Temple and Lehmann bounds for the Cornell potential for charmonium in the d wave

In the continuum in three dimensions, H = −0.625∇² + V(r), in GeV and GeV⁻¹, for two quarks of mass 1.6, with V(r) = −0.25/r + 0.2r. Bound the lowest level E with ℓ = 2, using N-term polynomials in r times r³ e^(−0.8r) or in r² times r³ e^(−0.1r²) as reduced radial functions. Errors are relative to the kinetic energy.

Bounds are rounded outwards (lower ones down, upper ones up), and Temple's parameter ρ is rounded down. Errors and the gap come from the printed numbers.

Temple's bound, E ≥ ⟨H⟩ − σ²/(ρ − ⟨H⟩) with σ² = ⟨H²⟩ − ⟨H⟩², follows from (H − E)(H − ρ) ≥ 0. It needs a ρ above ⟨H⟩ and no higher than the rest of this sector's spectrum. Interval arithmetic shows V + 3.75/r² ≥ 2.57957 + 0.0437184/sinh²(0.12r) − 2.24451 sech²(0.12r). That Pöschl–Teller potential, a constant plus 0.625[α²s(s − 1)/sinh²(αr) − α²b(b + 1) sech²(αr)] with α = 0.12, s = 2.76 and b = 15.3, adds 0.625[−α²(b − s − 2n)²] to that constant for n nodes. It therefore has its second level at 2.57957 + 0.625[−(0.12·10.54)²] ≈ 1.5797, so take ρ = 1.57. For reference, node counting gives 1.17490814 < E < 1.17490815, with a kinetic energy near 0.437. The tables give the N-term Ritz upper bound, that state's variance and Temple bound, and Lehmann's lower bound. Brackets give errors from the middle of the node count's interval.

For u = r³ e^(−0.8r), Hu/u = 2.75/r − 0.4 + 0.2r. ⟨1/r⟩ = 4/15 ≈ 0.266666667 and ⟨r⟩ = 35/8 = 4.375, so ⟨H⟩ ≈ 1.20833333. The square is 7.5625/r² − 2.2/r + 1.26 − 0.16r + 0.04r², so ⟨H²⟩ ≈ 0.645333333 − 0.586666667 + 1.260000000 − 0.700000000 + 0.875000000 ≈ 1.49366667 and σ² ≈ 0.0335972. Temple subtracts 0.0335972/0.361667 ≈ 0.09290.
With u normalized and ru added, the matrices of 1, H and H² are S ≈ [[1, 4.375], [4.375, 21.875]], H ≈ [[1.20833, 5.375], [5.375, 28.5156]] and G ≈ [[1.49367, 6.72938], [6.72938, 38.4617]]. From the unrounded entries, Ritz's equation is λ² − 2.89524λ + 2.03548 ≈ 0. Lehmann's bound, the best Temple bound in the span, is the root below ρ of det(G − ρH − λ(H − ρS)), here λ² − 3.84178λ + 3.05617 ≈ 0.
N | Ritz | its σ² | its Temple bound | Lehmann
1 | 1.209 (7.8%) | 0.0336 | 1.115 (14%) | 1.115 (14%)
2 | 1.203 (6.4%) | 0.0402 | 1.093 (19%) | 1.124 (12%)
3 | 1.1837 (2.0%) | 0.0104 | 1.156 (4.3%) | 1.1686 (1.4%)
4 | 1.17588 (0.22%) | 0.00274 | 1.1689 (1.4%) | 1.1718 (0.71%)
6 | 1.17526 (0.081%) | 0.0008923 | 1.1729 (0.46%) | 1.17431 (0.14%)
8 | 1.174929 (0.0048%) | 0.000139 | 1.17457 (0.077%) | 1.17475 (0.036%)
At N = 8 (80 ms), the Ritz state's innermost 1% of probability carries 77% of σ², and its outermost 1% carries 6%.

For u = r³ e^(−0.1r²), Hu/u = −0.25/r + 0.875 + 0.2r − 0.025r². ⟨1/r⟩ = 16√5/(75√π) ≈ 0.2691341, ⟨r⟩ = 3.2√5/√π ≈ 4.037012 and ⟨r²⟩ = 35/2 = 17.5, so ⟨H⟩ ≈ 1.1776189. The square is 0.0625/r² − 0.4375/r + 0.665625 + 0.3625r − 0.00375r² − 0.01r³ + 0.000625r⁴, so ⟨H²⟩ ≈ 0.0050000 − 0.1177462 + 0.6656250 + 1.4634169 − 0.0656250 − 0.8074024 + 0.2460938 ≈ 1.389362 and σ² ≈ 0.002576. Temple subtracts 0.002576/0.3924 ≈ 0.006565.
Adding r²u gives S ≈ [[1, 17.5], [17.5, 393.75]], H ≈ [[1.17762, 20.6075], [20.6075, 501.094]] and G ≈ [[1.38936, 24.3186], [24.3186, 651.944]]. From the unrounded entries, Ritz's equation is λ² − 2.783059λ + 1.890596 ≈ 0. Lehmann's is λ² − 3.021013λ + 2.166441 ≈ 0.
N | Ritz | its σ² | its Temple bound | Lehmann
1 | 1.17762 (0.62%) | 0.00258 | 1.1710 (0.89%) | 1.1710 (0.89%)
2 | 1.17762 (0.62%) | 0.00258 | 1.1710 (0.89%) | 1.1711 (0.87%)
3 | 1.175171 (0.060%) | 0.000487 | 1.17393 (0.22%) | 1.17420 (0.16%)
4 | 1.17506 (0.035%) | 0.000324 | 1.17423 (0.16%) | 1.17428 (0.14%)
6 | 1.174935 (0.0061%) | 0.0000905 | 1.17470 (0.048%) | 1.17471 (0.045%)
8 | 1.1749161 (0.0018%) | 0.0000375 | 1.174821 (0.020%) | 1.174823 (0.019%)
At N = 8 (0.1 s), the Ritz state's innermost 1% of probability carries 61% of σ², and its outermost 1% carries 8%. The node count's ρ = 1.588 would take Lehmann's bound to 1.174842 (0.015%).

With ρ = 1.57, the tables give at best 1.174823 ≤ E ≤ 1.1749161, a gap of 0.021%.